The fourth gap of the optical superlattice 2 cos 2x + 1.5 cos 6x + 4 cos 10x

An atom on the infinite line has H = −d²/dx² + V with V = 2 cos 2x + 1.5 cos 6x + 4 cos 10x, of period π, in recoil units. Bound the gap between bands 4 and 5.

Bounds are rounded outwards (lower ones down, upper ones up). Percentages, and bounds on the gap for this V, come from the printed numbers.

V is even, so by Floquet theory gap n lies between the levels aₙ and bₙ that grow out of cos nx and sin nx. Here they are a₄ and b₄, of period π. Adding the amplitudes gives V ≥ v = −7.5.

a₄ is the third level among 1, cos 2x, cos 4x, …, where
V × 1 = 2 cos 2x + 1.5 cos 6x + 4 cos 10x
V cos 2x = 1 + 1.75 cos 4x + 2.75 cos 8x + 2 cos 12x
V cos 4x = 1.75 cos 2x + 3 cos 6x + 0.75 cos 10x + 2 cos 14x
V cos 6x = 0.75 + 3 cos 4x + cos 8x + 0.75 cos 12x + 2 cos 16x
V cos 8x = 2.75 cos 2x + cos 6x + cos 10x + 0.75 cos 14x + 2 cos 18x
Twice the mean of f(H − E)g, for f and g up to cos 8x, is the matrix

  [−2E, 2, 0, 1.5, 0]
  [2, 4 − E, 1.75, 0, 2.75]
  [0, 1.75, 16 − E, 3, 0]
  [1.5, 0, 3, 36 − E, 1]
  [0, 2.75, 0, 1, 64 − E]

At E = 15.813 its pivots in Gaussian elimination (exact in sign) are −31.6, −11.7, 0.449, 0.0265 and −65.9. As three are negative, min–max gives a₄ < 15.813. On the omitted waves H − E ≥ q² + v − E, where q ≥ 10 is the wave number. So the Schur complement is at least the matrix minus Σ uuᵀ/(q² + v − E), with u each wave's column of couplings. For the lower bound take E = 15.782:

omitted | u | denominator
cos 10x | (4, 0, 0.75, 0, 1) | 100 − 7.5 − 15.782 = 76.718
cos 12x | (0, 2, 0, 0.75, 0) | 144 − 7.5 − 15.782 = 120.718
cos 14x | (0, 0, 2, 0, 0.75) | 196 − 7.5 − 15.782 = 172.718
cos 16x | (0, 0, 0, 2, 0) | 256 − 7.5 − 15.782 = 232.718
cos 18x | (0, 0, 0, 0, 2) | 324 − 7.5 − 15.782 = 300.718

The entries that change are
(1, 1): −31.564 − 16/76.718 ≈ −31.772556
(1, 3): 0 − 3/76.718 ≈ −0.039104
(1, 5): 0 − 4/76.718 ≈ −0.052139
(2, 2): −11.782 − 4/120.718 ≈ −11.815135
(2, 4): 0 − 1.5/120.718 ≈ −0.012426
(3, 3): 0.218 − 0.5625/76.718 − 4/172.718 ≈ 0.187509
(3, 5): 0 − 0.75/76.718 − 1.5/172.718 ≈ −0.018461
(4, 4): 20.218 − 0.5625/120.718 − 4/232.718 ≈ 20.196152
(5, 5): 48.218 − 1/76.718 − 0.5625/172.718 − 4/300.718 ≈ 48.188407

The pivots become −31.8, −11.7, 0.449, 0.0752 and 13.9. As only two are negative, a₄ ≥ 15.782.

b₄ is the second level among sin 2x, sin 4x, sin 6x, …, where
V sin 2x = 0.25 sin 4x − 1.25 sin 8x + 2 sin 12x
V sin 4x = 0.25 sin 2x − sin 6x + 0.75 sin 10x + 2 sin 14x
V sin 6x = −sin 4x + sin 8x + 0.75 sin 12x + 2 sin 16x
V sin 8x = −1.25 sin 2x + sin 6x + sin 10x + 0.75 sin 14x + 2 sin 18x
V sin 10x = 0.75 sin 4x + sin 8x + sin 12x + 0.75 sin 16x + 2 sin 20x
Up to sin 10x the matrix is

  [4 − E, 0.25, 0, −1.25, 0]
  [0.25, 16 − E, −1, 0, 0.75]
  [0, −1, 36 − E, 1, 0]
  [−1.25, 0, 1, 64 − E, 1]
  [0, 0.75, 0, 1, 100 − E]

At E = 15.949 its pivots are −11.9, 0.0562, 2.27, 48.0 and −4.49. As two are negative, b₄ < 15.949. For the lower bound take E = 15.925:

omitted | u | denominator
sin 12x | (2, 0, 0.75, 0, 1) | 144 − 7.5 − 15.925 = 120.575
sin 14x | (0, 2, 0, 0.75, 0) | 196 − 7.5 − 15.925 = 172.575
sin 16x | (0, 0, 2, 0, 0.75) | 256 − 7.5 − 15.925 = 232.575
sin 18x | (0, 0, 0, 2, 0) | 324 − 7.5 − 15.925 = 300.575
sin 20x | (0, 0, 0, 0, 2) | 400 − 7.5 − 15.925 = 376.575

The entries that change are
(1, 1): −11.925 − 4/120.575 ≈ −11.95817437
(1, 3): 0 − 1.5/120.575 ≈ −0.01244039
(1, 5): 0 − 2/120.575 ≈ −0.01658719
(2, 2): 0.075 − 4/172.575 ≈ 0.05182167
(2, 4): 0 − 1.5/172.575 ≈ −0.00869187
(3, 3): 20.075 − 0.5625/120.575 − 4/232.575 ≈ 20.05313610
(3, 5): 0 − 0.75/120.575 − 1.5/232.575 ≈ −0.01266973
(4, 4): 48.075 − 0.5625/172.575 − 4/300.575 ≈ 48.05843272
(5, 5): 84.075 − 1/120.575 − 0.5625/232.575 − 4/376.575 ≈ 84.05366578

The pivots become −12.0, 0.0570, 2.51, 48.1 and 5.63. As only one is negative, b₄ ≥ 15.925.

So 0.112 ≤ b₄ − a₄ ≤ 0.167. With other numbers of waves in each sector:

waves | a₄ | b₄ | uncertainty/gap | time
3 | [15.53, 16.26] | [15.924, 15.956] | 535% | 2 ms
4 | [15.782, 15.814] | [15.924, 15.956] | 45% | 2 ms
5 | [15.782, 15.813] | [15.925, 15.949] | 39% | 2 ms
6 | [15.783, 15.806] | [15.925, 15.949] | 33% | 2 ms
7 | [15.783, 15.806] | [15.926460, 15.926492] | 16% | 2 ms
8 | [15.78401, 15.78443] | [15.9264609, 15.9264638] | 0.30% | 3 ms
9 | [15.7840306, 15.7840336] | [15.9264609, 15.9264638] | 0.0041% | 2 ms
10 | [15.7840306, 15.7840333] | [15.92646103, 15.92646193] | 0.0025% | 2 ms
11 | [15.78403071, 15.78403159] | [15.92646103, 15.92646193] | 0.0012% | 3 ms
12 | [15.78403071, 15.78403158] | [15.92646104, 15.92646105] | 0.00062% | 3 ms

The gap therefore lies in [0.14242946, 0.14243034].

Perturbatively, a₄ − b₄ is about twice the amplitude for scattering from wave number −4 to 4. Keeping only forward steps:
−4 → −2 → 0 → 2 → 4: 1×1×1×1/(12×16×12) ≈ 0.000434
−4 → −2 → 4: 1×0.75/12 ≈ 0.0625
−4 → 2 → 4: 0.75×1/12 ≈ 0.0625
Twice their sum is about 0.251, with the wrong sign.

Changing one amplitude:

amplitude of cos 10x | a₄ − b₄
−4 | [0.640, 0.641]
0 | [0.246, 0.247]
2 | [0.0486, 0.0487]
4 | [−0.143, −0.142]
8 | [−0.486, −0.485]
12 | [−0.761, −0.760]

The change of sign proves that gap 4 closes for some amplitude between 2 and 4.